Building the Kantorovich potential of three electrons on 6 sites of a diamond lattice

A finite lattice model has three electrons, at most one per site. With coordinates in units of 1/√3, the sites are A (3,0,0), B (2,1,1), C (3,2,2), D (1,4,2), E (2,3,3), F (0,5,3). The Coulomb pair energy 60/r is rounded to w = 60, 37, 31, 24, 21, 16 at squared distances r² = 1, 8/3, 11/3, 19/3, 8, 43/3. The mean occupations are ρ = A 0.7, B 0.7, C 0.4, D 0.4, E 0.4, F 0.4. A plan is a mixture of configurations (lists of occupied sites) with these means, and V is the least mean repulsion of any plan. No quantum state with these occupations has less.

The pair energies are
   B  C  D  E  F
A 60 37 21 24 16
B    60 31 37 21
C       37 60 24
D          60 60
E             37

Given any potential u on the sites, call a configuration's repulsion minus its sum of u its net energy. If c is the lowest of the 20 net energies, averaging gives V ≥ c + Σ u_i ρ_i. Start from the Fermi–Amaldi potential, 2/3 of Σ_{j≠i} w_ij ρ_j, rounded: u = A 54, B 68, C 78, D 66, E 70, F 50. The lowest is ACF, with c = 77 − 54 − 78 − 50 = −105, so V ≥ −105 + 191 = 86.

If every lowest configuration has at most k electrons in a set S, but ρ(S) > k, raising u on S by δ gains δ(ρ(S) − k), until a fuller configuration ties. Each step scans many sets for an S with a large gain. It lists the configurations that are lowest, then one that ties with them soonest and its present net energy.
1. S = AB has ρ = 1.4 but gets 1 from ACF. ABD has 2 there, at 112 − 54 − 68 − 66 = −76, so δ = 29. Now u = (83, 97, 78, 66, 70, 50), c = −134, V ≥ 97.6.
2. S = BCDEF has ρ = 2.3 but gets 2 from ABD, ACF. BEF has 3 there, at 95 − 97 − 70 − 50 = −122, so δ = 12. Now u = (83, 109, 90, 78, 82, 62), c = −158, V ≥ 101.2.
3. S = ABCE has ρ = 2.2 but gets 2 from ABD, ACF, BEF. ABE has 3 there, at 121 − 83 − 109 − 82 = −153, so δ = 5. Now u = (88, 114, 95, 78, 87, 62), c = −168, V ≥ 102.2.
4. S = CDE has ρ = 1.2 but gets 1 from ABD, ABE, ACF, BEF. ACD has 2 there, at 95 − 88 − 95 − 78 = −166, so δ = 2. Now u = (88, 114, 97, 80, 89, 62), c = −170, V ≥ 102.6.
5. S = BC has ρ = 1.1 but gets 1 from ABD, ABE, ACD, ACF, BEF. BCF has 2 there, at 105 − 114 − 97 − 62 = −168, so δ = 2. Now u = (88, 116, 99, 80, 89, 62), c = −172, V ≥ 102.8.

The lowest configurations can now be mixed into ρ, and such a plan attains the bound:
probability | configuration | repulsion | sum of u
0.2 | ABD | 60 + 21 + 31 = 112 | 284
0.2 | ABE | 60 + 24 + 37 = 121 | 293
0.2 | ACD | 37 + 21 + 37 = 95 | 267
0.2 | BEF | 37 + 21 + 37 = 95 | 267
0.1 | ACF | 37 + 16 + 24 = 77 | 249
0.1 | BCF | 60 + 21 + 24 = 105 | 277
Hence V = 0.2·112 + 0.2·121 + 0.2·95 + 0.2·95 + 0.1·77 + 0.1·105 = 102.8, which is 40.24 below the mean field, Σ_{i<j} w_ij ρ_i ρ_j = 143.04. Relative to that 40.24, the gap was 42% initially, 13% after step 1, 1.5% after step 3 and 0.50% after step 4.

A state with this density exceeds V by its mean net energy above c. The next configurations are ABF (3 above), BCD (5 above), AEF (10 above), BDE (15 above), ACE (17 above) and ADE (20 above). So any state with this density, quantum or classical, whose repulsion is at most 103.1 has at least 90% of its probability on the six lowest ones.